Moment hierarchy for the mixed-field Ising antiferromagnet on the stacked honeycomb lattice, J = (1, 0.2), g = 2.5, h = 1.2

Spins 1/2 with Pauli matrices X, Y, Z sit on the infinite stacked honeycomb lattice (identical layers directly above each other). Its 3D cell has two sites (A1, A2), and A2(−1,0,0) is A2 shifted by (−1,0,0) cells. Each cell's five bonds form two symmetry classes:
class 1, J₁ = 1: A1–A2, A1–A2(−1,0,0), A1–A2(0,−1,0) (in a layer, making sheets)
class 2, J₂ = 0.2: A1–A1(0,0,1), A2–A2(0,0,1) (between layers, making chains)
H = Σ J ZᵢZⱼ − h Σ Xᵢ − g Σ Zᵢ counts each bond once, with g = 2.5 and h = 1.2. Bound the ground-state energy per site, e.

Bounds and proved ranges are rounded outwards (lower ends down, upper ends up). Gaps and percentages come from the printed numbers.

Let z₁, z₂ be the means of ⟨ZZ⟩ over each class, x that of ⟨X⟩ over the sites and m that of ⟨Z⟩ over the sites. Then e = 1.5 z₁ + 0.2 z₂ − 1.2 x − 2.5 m. Squares give a first bound. Products are symmetrized, so that anticommuting strings cancel, and a string outside H is bounded by ±1.
Call A1 site 0 and A2, A2(−1,0,0), A2(0,−1,0), A1(0,0,1), A1(0,0,−1) sites 1 to 5, with T₁ = Z₀Z₁+Z₀Z₂+Z₀Z₃, T₂ = Z₀Z₄+Z₀Z₅, T₃ = X₀ and T₄ = Z₀. For V = −1.53 − 0.36 T₁ − 0.07 T₂ + 0.86 T₃ + T₄,
  0 ≤ V² = 2.3409 + 1.1016 T₁ + 0.2142 T₂ − 2.6316 T₃ − 3.06 T₄ + 0.1296 T₁² + 0.0504 T₁T₂ − 0.6192 T₁T₃ − 0.72 T₁T₄ + 0.0049 T₂² − 0.1204 T₂T₃ − 0.14 T₂T₄ + 0.7396 T₃² + 1.72 T₃T₄ + T₄².
On average T₁ = 3z₁, T₂ = 2z₂, T₃ = x, T₄ = m, T₁² ≤ 9, T₁T₂ ≤ 6, T₁T₃ = 0, T₁T₄ = 3m, T₂² ≤ 4, T₂T₃ = 0, T₂T₄ = 2m, T₃² = 1, T₃T₄ = 0 and T₄² = 1, so 3.3048 z₁ + 0.4284 z₂ − 2.6316 x − 5.5 m ≥ −5.5689.
Multiplying by 0.4539 gives e ≥ −2.52773 + R, with the remainder R = −0.00005 z₁ + 0.00555 z₂ − 0.00552 x − 0.00355 m (rounded away from zero). Since z₁ ≤ 1, z₂ ≥ −1, x ≤ 1 and m ≤ 1, R ≥ −0.01467. So e ≥ −2.5424.

Any state bounds e from above. These repeat a unit along the given cell vectors, perhaps with commuting or disjoint gates on top, so that interval arithmetic can evaluate them on the infinite lattice.
optimized unit | repeated by | e ≤
four unentangled spins | (1,0,0) (0,1,0) (0,0,2) | −2.0794
four spins with 10 commuting gates exp(−iθSᶻSᶻ), one a bond, in local axes | (1,0,0) (0,1,0) (0,0,2) | −2.0886
two 10-site clusters | (2,−1,−2) (1,0,2) (1,−2,0) | −2.0863
one 16-site cluster joined by four 4-site gates | (1,0,2) (1,0,−2) (1,−2,0) | −2.0900

The matrix ⟨P†Q⟩ over any list of operators is positive semidefinite in every state. A ground state averaged over symmetries keeps its energy, so entries can be equated under translations and 24 point operations, and many vanish or coincide by spin symmetries and time reversal. Optimizing over the remaining entries, or moments, is a semidefinite program, whose dual certificate is verified in interval arithmetic. The list is centred on A1, with 1 included, and reach is the sum of an operator's sites' distances from the centre, in bonds. For example, with A1, A2, A1(0,0,1), A2(−1,0,0) as sites 0 to 3, the matrix's real part includes
P \ Q | Z₀ | Z₁ | Z₂ | Z₃ | iY₀
Z₀ | 1 | z₁ | z₂ | z₁ | x
Z₁ | z₁ | 1 | ⟨Z₁Z₂⟩ | ⟨Z₁Z₃⟩ | 0
Z₂ | z₂ | ⟨Z₁Z₂⟩ | 1 | ⟨Z₁Z₂⟩ | 0
Z₃ | z₁ | ⟨Z₁Z₃⟩ | ⟨Z₁Z₂⟩ | 1 | 0
iY₀ | x | 0 | 0 | 0 | 1

rung | operators added (how many) | moments | e ≥ | relative gap to −2.0900 | uncertified z₁, z₂, x, m | seconds
1 | X, Y, Z to reach 1 (18); H's own bond strings to reach 1 (5) | 29 | −2.1684 | 3.8% | −0.47, −0.42, 0.65, 0.24 | <0.1
2 | other Pauli strings on bonds to reach 1 (40) | 56 | −2.1358 | 2.2% | −0.43, −0.38, 0.65, 0.25 | <0.1
3 | products of spins two steps apart to reach 2 (216) | 956 | −2.0991 | 0.44% | −0.46, −0.43, 0.61, 0.24 | 2
4 | X, Y, Z to reach 2 (60); H's own bond strings to reach 3 (25); other Pauli strings on bonds to reach 3 (200) | 2820 | −2.0961 | 0.29% | −0.46, −0.44, 0.60, 0.24 | 18

Starting from rung 3's −2.0991, each group of operators is either dropped or extended by one shell, and the extensions' gains were used to choose rung 4:
operators | e ≥ if dropped | next reach (how many) | moments | e ≥ if extended
X, Y, Z | −2.1009 | 2 (60) | 1056 | −2.0988
H's own bond strings | −2.0993 | 3 (25) | 1123 | −2.0990
other Pauli strings on bonds | −2.1038 | 3 (200) | 2323 | −2.0964
products of spins two steps apart | −2.1358 | not run | – | –
Dropping products of spins two steps apart costs most, 0.0367 or 403% of that rung's gap. Of the extensions that were run, that of other Pauli strings on bonds gains most, 0.0027 or 30% of that rung's gap.

Rung 4 raises the −2.5424 worked out above to −2.0961, with a separate certificate that isn't printed. So −2.0961 ≤ e ≤ −2.0900, which is 0.0106 to 0.0167 below the unentangled state's −2.0794. Diagonalizing 16 sites with periods (1,0,2) (1,0,−2) (1,−2,0) gives an uncertified −2.0931. Minimizing and maximizing a mean under rung 3 and e ≤ −2.0900 bounds it too.
symmetry-averaged mean | rung 4, uncertified | best trial state | proved range
z₁ | −0.462 | −0.486 | −0.606 to −0.294
z₂ | −0.438 | −0.466 | −0.594 to −0.243
x | 0.603 | 0.586 | not run
m | 0.236 | 0.226 | 0.167 to 0.317
ZZ on A1–A2(0,0,1) (2 steps) | 0.549 | not run | 0.414 to 0.656
ZZ on A1–A1(1,0,0) (2 steps) | 0.555 | not run | 0.440 to 0.658
ZZ on A1–A2(1,−1,0) (3 steps) | −0.438 | not run | −0.599 to −0.231
ZZ on A1–A1(1,0,1) (3 steps) | −0.438 | not run | not run
ZZ on A1–A2(1,−1,1) (4 steps) | 0.560 | not run | not run

At other values of g, rung 3 and a state with commuting gates, its repeating unit and angles chosen afresh for each row, give these bounds, beside the rung's uncertified means:
g | e ≥ | e ≤ | relative gap | z₁ | z₂ | x | m | ZZ on A1–A2(0,0,1)
1 | −1.9347 | −1.9321 | 0.13% | −0.84 | −0.83 | 0.40 | 0.04 | 0.83
1.5 | −1.9620 | −1.9585 | 0.18% | −0.78 | −0.77 | 0.44 | 0.07 | 0.79
2 | −2.0107 | −2.0052 | 0.27% | −0.68 | −0.66 | 0.50 | 0.13 | 0.70
3 | −2.2660 | −2.2443 | 0.97% | −0.04 | 0.02 | 0.73 | 0.44 | 0.37
3.5 | −2.5363 | −2.5261 | 0.40% | 0.29 | 0.34 | 0.73 | 0.62 | 0.41
4.5 | −3.2510 | −3.2499 | 0.034% | 0.61 | 0.63 | 0.59 | 0.80 | 0.64